Bounds on the lowest ²A₁ and ⁴B₂ levels of LiHeH₂⁴⁺ (centred triangle, R = 1.25 bohr)

Three electrons move in the continuum around fixed nuclei: He, H(1) and H(2) form an equilateral triangle, at a distance R from Li at its centre, where R = 1.25. In atomic units Ĥ = h₁ + h₂ + h₃ + 1/r₁₂ + 1/r₁₃ + 1/r₂₃, with h = −∇²/2 − 3/r_Li − 2/r_He − 1/r_H(1) − 1/r_H(2). Energies omit the nuclear repulsion, 2·3/1.25 + 6/1.25 + 1/2.165 + 2·2/2.165 ≈ 11.909. The point group is C2v, with Li at (0, 0, −0.18), He at (0, 0, 1.07), H(1) at (0, 1.08, −0.80) and H(2) at (0, −1.08, −0.80). In each of the sectors ²A₁ (totally symmetric) and ⁴B₂ (transforming like y), the levels are E₀ ≤ E₁ ≤ …, with each multiplet counted once. Enclose E₀.

Bounds are rounded outwards (lower ones and ρ down, upper ones up). Percentage gaps come from the printed numbers.

The simplest bound unites the centres. With the hydrogen-like g_A = −∇²/2 − 7/r_A, h = (3/7)g_Li + (2/7)g_He + (1/7)g_H(1) + (1/7)g_H(2), so dropping the repulsion and filling each g's shells gives at least −55.125 for doublets (1s² 2s) and −36.75 for quartets (1s 2s 2p). The states of h below −1.12 are counted by the eigenvalues above 1 of its Birman–Schwinger kernel. Expanding that in 2024 Sturmians, with a bound on the rest, shows that eigenvalue number 31 is at most 0.973, so there are only 30: 13×a₁ + 7×b₂ + 7×b₁ + 3×a₂. Gaussian orbitals |i⟩ approximate those, and 4×a₁ + 2×b₂ + 2×b₁ + a₂ more allow for correlation. Bounds on their residuals prove h ≥ Σ eᵢ|i⟩⟨i| − 1.12(1 − P), where P projects on all 39. These are the main ones used below, with their radius about the centre of charge, their mean inverse distance from each kind of centre (which shows where they sit) and their e:

orbital | √⟨r²⟩ | ⟨1/r_Li⟩ | ⟨1/r_He⟩ | ⟨1/r_H(1)⟩ | e
1a₁ | 0.599 | 2.97 | 0.86 | 0.79 | −7.737
2a₁ | 1.19 | 1.01 | 2.09 | 0.53 | −5.069
1b₂ | 1.31 | 0.98 | 0.63 | 0.94 | −4.015
3a₁ | 1.54 | 1.07 | 0.54 | 0.93 | −3.650
1b₁ | 1.3 | 0.99 | 0.71 | 0.62 | −3.601
4a₁ | 1.6 | 0.80 | 0.84 | 0.61 | −2.768
2b₂ | 1.7 | 0.67 | 0.73 | 0.69 | −2.700
1a₂ | 2.0 | 0.60 | 0.50 | 0.55 | −2.255
3b₂ | 2.5 | 0.59 | 0.44 | 0.51 | −2.069

Without repulsion a configuration has its bare energy, the sum of its e. Bazley's projection restores part of the repulsion: by Cauchy–Schwarz, 1/r₁₂ is at least the operator that is (Q r₁₂ Q)⁻¹ on a set Q of orbital pairs and 0 elsewhere. One use of it is to split Ĥ into pairs, as half the sum of hᵢ + hⱼ + 2/rᵢⱼ. Each term is then above −11.274 (³A₁) as a triplet and −12.531 (¹A₁) as a singlet. That gives (3/4)(−11.274 − 12.531) ≥ −17.854 for doublets, which have on average 3/2 pairs of each kind, and (3/2)(−11.274) ≥ −16.911 for quartets, whose three pairs are all triplets. With the three projected repulsions kept together, a state with an electron outside P is only known to lie above the other two electrons' bound plus that electron's −1.12. That is a ceiling on the bounds, at −13.908 − 1.12 = −15.028 for doublets and −12.024 − 1.12 = −13.144 for quartets. With all pairs in Q, the sectors with the lowest bounds are:

sector | lowest configuration | bare | configurations | E₀ ≥
²A₁ | (1a₁)² 2a₁ | −7.737 − 7.737 − 5.069 = −20.543 | 5306 | −17.358
²B₂ | (1a₁)² 1b₂ | −7.737 − 7.737 − 4.015 = −19.489 | 4938 | −16.365
²B₁ | (1a₁)² 1b₁ | −7.737 − 7.737 − 3.601 = −19.075 | 4938 | −15.967
²A₂ | (1a₁)² 1a₂ | −7.737 − 7.737 − 2.255 = −17.729 | 4578 | −15.139
⁴B₂ | 1a₁ 2a₁ 1b₂ | −7.737 − 5.069 − 4.015 = −16.821 | 2298 | −14.671
⁴A₁ | 1a₁ 2a₁ 3a₁ | −7.737 − 5.069 − 3.650 = −16.456 | 2330 | −14.458
⁴B₁ | 1a₁ 2a₁ 1b₁ | −7.737 − 5.069 − 3.601 = −16.407 | 2298 | −14.218
⁴A₂ | 1a₁ 1b₂ 1b₁ | −7.737 − 4.015 − 3.601 = −15.353 | 2213 | −13.304

The next bare energies in ²A₁ are (1a₁)² 3a₁ at −19.124, (1a₁)² 4a₁ at −18.242 and 1a₁ (2a₁)² at −17.875. The next bare energies in ⁴B₂ are 1a₁ 2a₁ 2b₂ at −15.506, 1a₁ 1b₂ 3a₁ at −15.402 and 1a₁ 2a₁ 3b₂ at −14.875. With Q limited to pairs of the lowest orbitals (47 s in all), the ceiling and the first two levels' bounds are:

orbitals | ²A₁ ceiling | E₀ ≥ | E₁ ≥ | ⁴B₂ ceiling | E₀ ≥ | E₁ ≥
2 | −15.217 | −17.748 | −17.655 | −13.209 | −16.105 | −15.404
3 | −15.212 | −17.743 | −17.650 | −13.209 | −14.819 | −14.790
4 | −15.163 | −17.598 | −16.812 | −13.198 | −14.802 | −14.779
6 | −15.156 | −17.580 | −16.387 | −13.194 | −14.795 | −14.775
9 | −15.155 | −17.570 | −16.329 | −13.190 | −14.775 | −14.140
13 | −15.146 | −17.538 | −16.314 | −13.178 | −14.741 | −13.680
30 | −15.125 | −17.504 | −16.265 | −13.170 | −14.722 | −13.614
34 | −15.112 | −17.475 | −16.249 | −13.165 | −14.710 | −13.596
39 | −15.028 | −17.358 | −16.123 | −13.144 | −14.671 | −13.568

For a normalized ψ of K symmetrized correlated Gaussians, λ = ⟨Ĥ⟩ is an upper bound and r = (Ĥ − λ)ψ is the residual. If λ < ρ ≤ E₁, then (Ĥ − E₀)(Ĥ − ρ) ≥ 0, which gives Temple's E₀ ≥ λ − ‖r‖²/(ρ − λ). Even with half its kinetic energy, h is certified to stay above −13.2. So with T the electrons' kinetic energy and any s > 0, Ĥ + c ≥ (T + s)/2 for c = 39.6 + s/2. Dividing the product by Ĥ + c discounts the residual's short wavelengths, and gives the weighted bound E₀ ≥ λ − μ(ρ + c)/(ρ − λ) for a certified μ ≥ 2⟨r|(T + s)⁻¹|r⟩. Both norms are rounded up far enough to cover the rounding of λ.

²A₁ has ρ = −16.123, s = 10 and c = 44.6:

K | λ | ‖r‖² | μ | Temple's bound | weighted bound | seconds
4 | −16.954 | 31.5 | 0.275 | −54.9 | −26.378 | 0.2
8 | −17.058 | 24.6 | 0.150 | −43.4 | −21.627 | 0.4
16 | −17.135 | 18.4 | 0.0727 | −35.4 | −19.181 | 1.0
32 | −17.166 | 10.6 | 0.0252 | −27.4 | −17.855 | 4.2
64 | −17.176 | 6.46 | 0.00760 | −23.32 | −17.382 | 17
128 | −17.1794 | 3.22 | 0.00190 | −20.23 | −17.2307 | 62
256 | −17.1802 | 1.73 | 0.000453 | −18.82 | −17.1925 | 240

In the last row ρ − λ = 1.0572, so the weighted bound subtracts 0.000453·28.477/1.0572 ≤ 0.0123.

⁴B₂ has ρ = −13.568, s = 10 and c = 44.6:

K | λ | ‖r‖² | μ | Temple's bound | weighted bound | seconds
4 | −14.394 | 22.4 | 0.244 | −41.6 | −23.561 | 0.1
8 | −14.514 | 20.0 | 0.152 | −35.7 | −19.501 | 0.4
16 | −14.587 | 12.3 | 0.0596 | −26.7 | −16.403 | 1.0
32 | −14.616 | 7.58 | 0.0214 | −21.85 | −15.250 | 3.7
64 | −14.625 | 4.87 | 0.00661 | −19.24 | −14.820 | 15
128 | −14.6277 | 2.62 | 0.00183 | −17.11 | −14.6813 | 59
256 | −14.6284 | 1.32 | 0.000399 | −15.88 | −14.6401 | 240

In the last row ρ − λ = 1.0604, so the weighted bound subtracts 0.000399·31.032/1.0604 ≤ 0.0117.

Here are the lower bounds together. In brackets is each one's gap to the best upper bound, relative to the ionization energy (the ion's ground energy, from a separate trial function, less this level's upper bound: −13.770 + 17.180 = 3.410 for ²A₁) and the mean electron repulsion (2.066 for ⁴B₂).

method | ²A₁ | ⁴B₂
united centres | −55.125 (1113%) | −36.75 (1071%)
bare | −20.543 (99%) | −16.821 (106%)
pairs | −17.854 (20%) | −16.911 (110%)
Bazley, 39 orbitals | −17.358 (5.2%) | −14.671 (2.1%)
Temple | −18.82 (48%) | −15.88 (61%)
weighted | −17.1925 (0.36%) | −14.6401 (0.57%)
E₀ ∈ | [−17.1925, −17.1802] | [−14.6401, −14.6284]

⁴B₂ − ²A₁ is in [2.5401, 2.5641], and the first row whose bound on ⁴B₂ proves that order is "bare". Adding at least 11.909 for the centres puts ²A₁ above −5.284, at least 3.938 above separated ground-state Li⁺ + He⁺ + H⁺ + H⁺ (at most −(3 − 5/16)² − 2 ≤ −9.222, by a screened 1s² trial function). Adding at least 11.909 for the centres puts ⁴B₂ above −2.732, at least 4.268 above separated ground-state Li²⁺ + He⁺ + H + H⁺ (−9/2 − 2 − 1/2 = −7). The lowest doublet is ²A₁, as the same methods give ²B₂ ≥ −16.365, ²B₁ ≥ −15.967 and ²A₂ ≥ −15.139. The lowest quartet is ⁴B₂, as the same methods give ⁴A₁ ≥ −14.458, ⁴B₁ ≥ −14.218 and ⁴A₂ ≥ −13.304. The last trial functions have these means, which are not bounds (Σ runs over the electrons or their pairs, and equivalent centres are averaged):

state | kinetic energy | r₁₂ | Σ1/rᵢⱼ | Σ1/r_Li | Σ1/r_He | Σ1/r_H(1)
²A₁ | 10.011 | 1.30 | 3.098 | 6.206 | 3.736 | 2.100
⁴B₂ | 8.834 | 1.69 | 2.066 | 4.680 | 3.489 | 2.256